Casimir inequalities for a spin-(1, ½, ½) Heisenberg strip with three sites and seven squares per cell

Each cell n ∈ ℤ has spins aₙ, bₙ and cₙ of lengths 1, ½ and ½ (ħ = 1), and

H = Σₙ [aₙ·bₙ + bₙ·cₙ₊₁ − 2 (aₙ·cₙ + aₙ·aₙ₊₁ + cₙ·cₙ₊₁) + cₙ·aₙ₊₂].

Bound the ground-state energy per cell, e, in exact rationals by adding angular momenta.

Bounds and percentage ranges are rounded outwards (lower ends down, upper ends up). The gap and percentages come from the printed bounds.

Averaged over n, let x = ⟨aₙ·bₙ⟩, y = ⟨bₙ·cₙ₊₁⟩, z = ⟨aₙ·cₙ⟩, u = ⟨aₙ·aₙ₊₁⟩, v = ⟨cₙ·cₙ₊₁⟩ and w = ⟨cₙ·aₙ₊₂⟩, so that e = x + y − 2z − 2u − 2v + w. A block here is two groups of spins, with one coupling inside each and one between them. The pairs in a group of total length A add up to [A(A + 1) − Σs(s + 1)]/2, and groups of lengths A ≥ B have a scalar product in [−B(A + 1), AB]. A block's lowest level is a linear inequality on the means, and a linear program combines these.

Single bonds give x ≥ −1, y ≥ −3/4, z ≤ 1/2, u ≤ 1, v ≤ 1/4 and w ≥ −1, so e ≥ −1 − 3/4 − 1 − 2 − 1/2 − 1 = −25/4 = −6.25.

Blocks of three spins:
- b₁·(a₁ + c₂) ≥ −½×(3/2 + 1), so x + y ≥ −5/4 (the last optimum had −7/4).
Then e = (x + y) − 2z − 2u − 2v + w ≥ −5/4 − 1 − 2 − 1/2 − 1 = −23/4 = −5.75. An optimal point is x = −1, y = −1/4, z = 1/2, u = 1, v = 1/4, w = −1.

Blocks of four spins:
- With c₁ + c₂ + a₃ of length 0, 1 or 2, −a₂·(c₁ + c₂ + a₃) + c₁·c₂ + c₁·a₃ + c₂·a₃ is at least 0 − 7/4 = −7/4, −1 − 3/4 = −7/4 or −2 + 5/4 = −3/4, so −z − u + v + w ≥ −7/4 (was −9/4).
Then e = (x + y) − z + (−z − u + v + w) − u − 3v ≥ −5/4 − 1/2 − 7/4 − 1 − 3/4 = −21/4 = −5.25. An optimal point is x = −1, y = −1/4, z = 1/2, u = 1, v = 1/4, w = −1/2. Such blocks of five or six gain nothing in x, y, z, u, v and w alone.

Bring in the uncoupled p = ⟨cₙ·aₙ₊₁⟩, which must cancel in the end:
- With c₁ + a₂ of length ½ or 3/2, −3 a₁·(c₁ + a₂) + 2 c₁·a₂ is at least −3/2 − 2 = −7/2 or −9/2 + 1 = −7/2, so −3z − 3u + 2p ≥ −7/2.
- With c₁ + a₂ of length ½ or 3/2, −3 c₂·(c₁ + a₂) + c₁·a₂ is at least −3/4 − 1 = −7/4 or −9/4 + 1/2 = −7/4, so −3z − 3v + p ≥ −7/4.
- With c₁ + a₃ of length ½ or 3/2, −3 a₂·(c₁ + a₃) + 2 c₁·a₃ is at least −3/2 − 2 = −7/2 or −9/2 + 1 = −7/2, so −3u + 2w − 3p ≥ −7/2.
Then e = (x + y) + (1/2)(−z − u + v + w) + (1/4)(−3z − 3u + 2p) + (1/4)(−3z − 3v + p) + (1/4)(−3u + 2w − 3p) − (7/4)v ≥ −5/4 − 7/8 − 7/8 − 7/16 − 7/8 − 7/16 = −19/4 = −4.75. An optimal point is x = −1, y = −1/4, z = 1/4, u = 3/4, v = 1/4, w = −1, p = −1/4.

Bring in the uncoupled q = ⟨cₙ·cₙ₊₂⟩, which must cancel in the end:
- With c₁ + a₃ of length ½ or 3/2, −3 c₃·(c₁ + a₃) + c₁·a₃ is at least −3/4 − 1 = −7/4 or −9/4 + 1/2 = −7/4, so −3z + w − 3q ≥ −7/4.
- With c₁ + c₃ of length 0 or 1, −2 c₂·(c₁ + c₃) + c₁·c₃ is at least 0 − 3/4 = −3/4 or −1 + 1/4 = −3/4, so −4v + q ≥ −3/4.
Then e = (x + y) + (9/25)(−z − u + v + w) + (8/25)(−3z − 3u + 2p) + (1/25)(−3z − 3v + p) + (14/75)(−3z + w − 3q) + (17/75)(−3u + 2w − 3p) + (14/25)(−4v + q) ≥ −5/4 − 63/100 − 28/25 − 7/100 − 49/150 − 119/150 − 21/50 = −461/100 = −4.61. An optimal point is x = −1, y = −1/4, z = 19/50, u = 18/25, v = 17/100, w = −41/50, p = −1/10, q = −7/100.

All two-group blocks of up to six among nine consecutive spins (ordered a₁, b₁, c₁, a₂, …), with 24 unknowns, give e ≥ −4.6011 from 21 inequalities, a separate certificate that is not printed. The uncoupled p and q were picked with hindsight, by trying subsets of the means in this program's certificate.

From above, take products of blocks in which two groups at full length are coupled to their least total spin. The projection theorem gives the moments, and a bond between blocks has their product. Periods of 1, 2 and 3 cells were searched.
- Single spins, repeated every cell: point a₁, c₁ up and b₁ down. Then x = −1/2, y = −1/4, z = 1/2, u = 1, v = 1/4 and w = 1/2, so e ≤ −15/4 = −3.75.
- Pairs: nothing lower was found.
- Up to four spins: nothing lower was found.

Numerically, weighted clusters of 10 spins certify e ≥ −4.181 (0.7 s for the best cluster tried), and a matrix-product state of bond dimension 32 certifies e ≤ −4.022 (4 s). The gap between the rational bounds −4.6011 (from all two-group blocks) and −15/4 is 0.851, about 21% of |e| ≈ 4.022. By the numerical bounds, the rational lower bound's own error is 49 to 69% of that gap.

The matrix-product state has x = −0.6939, y = −0.3831, z = 0.4678, u = 0.9419, v = 0.2276, w = 0.3290, p = 0.4027 and q = 0.1920 (uncertified). Its excess over −461/100, which includes its own error, is the sum of each inequality's slack times its multiplier:

inequality | slack | multiplier | product
x + y ≥ −5/4 | 0.1730 | 1 | 0.1730
−z − u + v + w ≥ −7/4 | 0.8969 | 9/25 | 0.3229
−3z − 3u + 2p ≥ −7/2 | 0.0763 | 8/25 | 0.0244
−3z − 3v + p ≥ −7/4 | 0.0665 | 1/25 | 0.0027
−3z + w − 3q ≥ −7/4 | 0.0996 | 14/75 | 0.0186
−3u + 2w − 3p ≥ −7/2 | 0.1242 | 17/75 | 0.0282
−4v + q ≥ −3/4 | 0.0316 | 14/25 | 0.0177

These products, from the rounded means, add up to 0.5875.

With coupling J on the x, y and w bonds, e = Jx + Jy − 2z − 2u − 2v + Jw. Leaving out the uncoupled pairs, the inequalities above give:

J | optimal x, y, z, u, v, w | e ≥
0 to 2 | −1/2, −3/4, 1/2, 1, 1/4, −1/2 | −7/2 − (7/4)J
2 to 8 | −1, −1/4, 1/2, 1/2, 1/4, −1 | −5/2 − (9/4)J